Sum-rule bounds on the Van Vleck susceptibility of fluorosilane

Fluorosilane, H₃SiF, has Si–F in that order along the threefold axis z, and one H in the yz plane. It has Si–H = 1.49 Å, Si–F = 1.63 Å and ∠HSiF = 109°. Ĥ is the Coulomb Hamiltonian of 6 electrons (20 more are frozen) in 6 orbitals: 7a₁² 3e⁴ of Hartree–Fock (RHF) in aug-cc-pVDZ, and the 3 virtual combinations spanning their coupled response to a magnetic field along x. Its rounded integrals define a finite-basis problem, not the continuum one. Energies are in Eh, with totals counted from E(RHF) = −390.177 Eh. The Fock levels are 7a₁ −0.637 (41% on F), 3e −0.490 (64% on H), v₁ 0.195, v₂ 0.341 and v₃ 0.567. Percentages are uncertified weights of orbitals on sets of like atoms and, below, of vectors in excitations i → a of the RHF determinant (only the largest are listed).

ψ is the lowest of 95 ¹A′ states (in Cs). An excited state n, at ω above it, has strength s = |⟨n|L_x|ψ⟩|², with the electrons' angular momentum taken about the centre of nuclear charge. Bound ξ_xx = ½Σs/ω in atomic units, from the sums m_k = Σsωᵏ, which are expectation values in ψ, and a sharp floor under ω. Bounds are rounded outwards. Widths are taken from the printed bounds; other table entries, intermediate steps and diagnostics use unrounded values.

L_x takes ψ into 94 excited ¹A′ states, as 48% 3e → v₁, 27% 7a₁ → v₃ and 23% 3e → v₂. The lowest (98% 3e → v₁) has ω ≥ Δ = 0.424. Both ψ and Δ come from an untimed diagonalization, and are then verified. The sums are m₀ = 10.1452, m₁ = 5.82119, m₂ = 3.73376 and m₃ = 2.67422. Putting every ω at Δ gives Unsöld's ξ_xx ≤ ½m₀/Δ = 5.0726/0.424 ≈ 12.0. The mean is a₁ = m₁/m₀ = 0.57379, so by convexity ξ_xx ≥ 5.0726/0.57379 ≈ 8.84. With the variance b₁² = m₂/m₀ − a₁² ≈ 0.03880, the worst case is a 2×2 matrix with elements a₁, b₁ and a* that has one level at Δ. That needs a* = 0.424 + 0.03880/(0.57379 − 0.424) ≈ 0.6830, so ξ_xx ≤ 5.0726/(0.57379 − 0.03880/0.6830) ≈ 9.82. From m₃ the true element is a₂ ≈ 0.7773, and 5.0726/(0.57379 − 0.03880/0.7773) ≈ 9.682 is a lower bound again. In general the sums through m_2k fix k Lanczos steps, and ξ_xx = ½m₀/(a₁ − b₁²/(a₂ − b₂²/…)). As the derivatives of 1/ω alternate in sign, this is too low when cut off after a_k (Gauss), and too high when closed by the a* that puts a pole at Δ (Radau):
k | a_k | b_k | a* | ξ_xx ≥ | ≤ | width/middle
1 | 0.5738 | 0.1970 | 0.6830 | 8.84 | 9.82 | 11%
2 | 0.7773 | 0.1535 | 0.6738 | 9.682 | 9.727 | 0.46%
3 | 0.9462 | 0.4877 | 1.297 | 9.7134 | 9.7212 | 0.080%
4 | 1.440 | 0.4063 | 1.578 | 9.72020 | 9.72087 | 0.0069%

The 4 steps take 0.4 ms. At k = 2, Gauss puts the rounded strengths 7.40 at 0.454 and 2.74 at 0.897, and Radau 5.65 at 0.424, 2.79 at 0.641 and 1.70 at 0.960. The uncertified spectrum's main lines are 5.45 at 0.424 (98% 3e → v₁), 1.86 at 0.593 (63% 3e → v₂) and 2.16 at 0.918 (96% 7a₁ → v₃). Radau's pole at Δ gives 68% of its bound, and the real level 66% of ξ_xx. The upper side has 13% of the unrounded slack.

For comparison, coupled Hartree–Fock with all electrons and all of aug-cc-pVDZ gives ξ_xx = 16.9 (uncertified).

Changing Si–F from 1.63 Å, with new orbitals:
Si–F | Δ | m₀ | a₁ | b₁ | ξ_xx at k = 1 | at k = 4
1.40 Å | 0.413 | 8.815 | 0.5225 | 0.160 | [8.43, 9.13] | [9.05669, 9.05736]
1.90 Å | 0.435 | 12.79 | 0.6860 | 0.280 | [9.32, 11.01] | [10.8491, 10.8504]
2.20 Å | 0.546 | 18.79 | 0.8655 | 0.280 | [10.8, 12.3] | [12.1426, 12.1437]

So ξ_xx rises at each step from 1.40 Å to 2.20 Å.